Weighted clusters for a compass-type model on a partly bond-decorated ruby lattice, K = (1, 1)

Spins 1/2 with Pauli matrices σ = (X, Y, Z) sit on the infinite ruby lattice with an extra site on each bond of one kind. Its 2D cell has twelve sites (A1 to A6, B1 to B6), and B5(−1,0) is B5 shifted by (−1,0) cells. Each cell's 18 bonds form two symmetry classes:
class 1, K₁ = 1: x-bonds A1–A2, A1–A6, A2–A6, A3–A4, A3–A5, A4–A5 (original bonds, making triangles)
class 2, K₂ = 1: y-bonds A1–B1, A2–B4, A3–B2, A4–B5(−1,0), A5–B3(0,−1), A6–B6; z-bonds A1–B3, A2–B2, A3–B6(0,−1), A4–B1, A5–B4(−1,0), A6–B5 (making dodecagons)
H = Σ K σᵞᵢσᵞⱼ counts each bond once. Here γ is the bond's own axis. Bound the ground-state energy per site, e.

Bounds are rounded outwards (lower ones down, upper ones up). Gaps and percentages come from the printed numbers.

Let k₁, k₂ be the means of ⟨σᵞσᵞ⟩ over each class. Then e = 0.5 k₁ + k₂. A symmetry that permutes the bonds' axes permutes X, Y and Z with them, by a rotation that includes time reversal if the permutation is odd. A site's half of its bonds splits by axis into anticommuting sums, with norms (1, 0.5, 0.5) at A1 and (0.5, 0.5) at B1. Their squares add, so e ≥ −(1/2)√(1² + 0.5² + 0.5²) − (1/2)√(0.5² + 0.5²) ≥ −0.9660.

Any state bounds e from above. These repeat a unit along the given cell vectors, perhaps with commuting or disjoint gates on top, so that interval arithmetic can evaluate them on the infinite lattice.
optimized unit | repeated by | e ≤
twelve unentangled spins | (1,0) (0,1) | −0.5 + 10⁻⁶
twelve spins with 18 commuting gates exp(−iθSᶻSᶻ), one a bond, in local axes | (1,0) (0,1) | −0.6885
one 16-site and one 8-site cluster | (1,0) (1,−2) | −0.6866
one 16-site and one 8-site cluster joined by four 4-site, two 3-site and one 2-site gate | (1,0) (1,−2) | −0.6992

For Anderson's cluster bound, spread one cell's total couplings, 6 for k₁ and 12 for k₂, over the matching terms in a cluster, to make an operator W. Averaged over its symmetry copies, ⟨W⟩ = 12e in the ground state, so e ≥ λ/12 for its lowest eigenvalue λ. The weights can be tuned, and other terms added with weights that cancel over equivalent places, since neither changes that average. These are six of 48 clusters tried with tuned weights, each the best trade-off of bound and simplicity in its size range, except IV, picked as a weaker contrast:
I, A1 with its four neighbours: A1, A2, A6, B1, B3
II, a class-2 bond with its four neighbours and one further site: A1, B1, A2, A6, B3, A4, B5(−1,0)
III, B1 with its two neighbours and six further sites: B1, A1, A4, A2, A3, A5, A6, B3, B5(−1,0)
IV, a class-1 triangle with its six neighbours: A1, A2, A6, B1, B2, B3, B4, B5, B6
V, B1 with its two neighbours and eight further sites: B1, A1, A4, A2, A3, A5, A6, B3, B5(−1,0), B6, B4(−1,0)
VI, a hexagon with its six neighbours: A1, A2, B2, A3, A4, B1, A5, A6, B3, B4, B5(−1,0), B6(0,−1)

The table has certified lower bounds on e, with the number of free weights in brackets. The gap is from a row's best bound to the best trial state's energy, relative to that energy's magnitude, 0.6992.
cluster | sites | bonds by class | equal weights | tuned weights | added pair terms | added four-site terms | gap | seconds
I | 5 | 3+2 | −0.8738 | −0.7694 (1) | −0.7694 (3) | none free | 10% | <0.1
II | 7 | 3+4 | −0.8497 | −0.7597 (5) | −0.7597 (31) | not run | 8.7% | 0.4
III | 9 | 6+4 | −0.8497 | −0.7408 (3) | −0.7408 (22) | not run | 5.9% | 0.5
IV | 9 | 3+6 | −0.7694 | none free | none free | none free | 10% | 0.1
V | 11 | 6+6 | −0.8533 | −0.7408 (4) | −0.7408 (32) | not run | 5.9% | 3
VI | 12 | 6+8 | −0.7546 | −0.7400 (2) | −0.7400 (13) | not run | 5.8% | 2
On VI, tuned weights close 26% of the gap from −0.7546 and added pair terms none. The 7 sites of II beat the 9 of IV by 0.0097.

Number the sites of III from 1 to 9. Each row's terms share its weight evenly.
for | terms | equal weight | mean in a ground state of that W | tuned weight
k₁ | 2–4, 3–5 | 2 | 0.000 | 2.57
k₁ | 2–7, 3–6 | 2 | 0.000 | 2.56
k₁ | 4–7, 5–6 | 2 | −1.000 | 0.87
k₂ | 1–2, 1–3 | 6 | −0.577 | 7.31
k₂ | 2–8, 3–9 | 6 | −0.789 | 4.69
Equal weights let k₁ be −1.000 on 4–7 but 0.000 on the equivalent 2–7. Tuning gives these two terms the weights 0.44 and 1.3, and both means become −0.231 in a mixture of the tuned W's lowest states. With these rounded weights, interval Cholesky factorization proves W ≥ −8.8911, so e ≥ −0.7410. The table's −0.7408 comes from a separate certificate, with the weights tuned to seven decimals.

The best lower bound is the table's entry for VI with tuned weights, whose certificate isn't printed. So −0.7400 ≤ e ≤ −0.6992, which is 0.1992 to 0.2400 below the unentangled state's −0.5. Diagonalizing 12 sites with periods (1,0) (0,1) gives an uncertified −0.7167.
uncertified mean | optimum of cluster VI | best trial state | difference × coefficient in e
k₁ | −0.2284 | −0.2273 | 0.0006
k₂ | −0.6257 | −0.5856 | 0.0401
The last column adds up to 0.0407, which differs from cluster VI's gap of 0.0408 owing to rounding.

Retuning cluster V, without added terms, at other values of K₂ gives these bounds, beside its uncertified means:
K₂ | e ≥ | k₁ | k₂
0.25 | −0.2940 | −0.32 | −0.55
0.5 | −0.4362 | −0.28 | −0.59
0.75 | −0.5862 | −0.26 | −0.61
1.25 | −0.8983 | −0.21 | −0.63
1.5 | −1.0578 | −0.19 | −0.64
2 | −1.3807 | −0.16 | −0.65
Used as a trial state at another K₂, the original ground state has energy e + (k₂)(K₂ − 1), which can't be below that row's bound. Since e ≤ −0.6992, K₂ = 2 gives k₂ ≥ (−1.3807 + 0.6992)/1 ≥ −0.682 and K₂ = 0.25 gives k₂ ≤ (−0.2940 + 0.6992)/(−0.75) ≤ −0.540.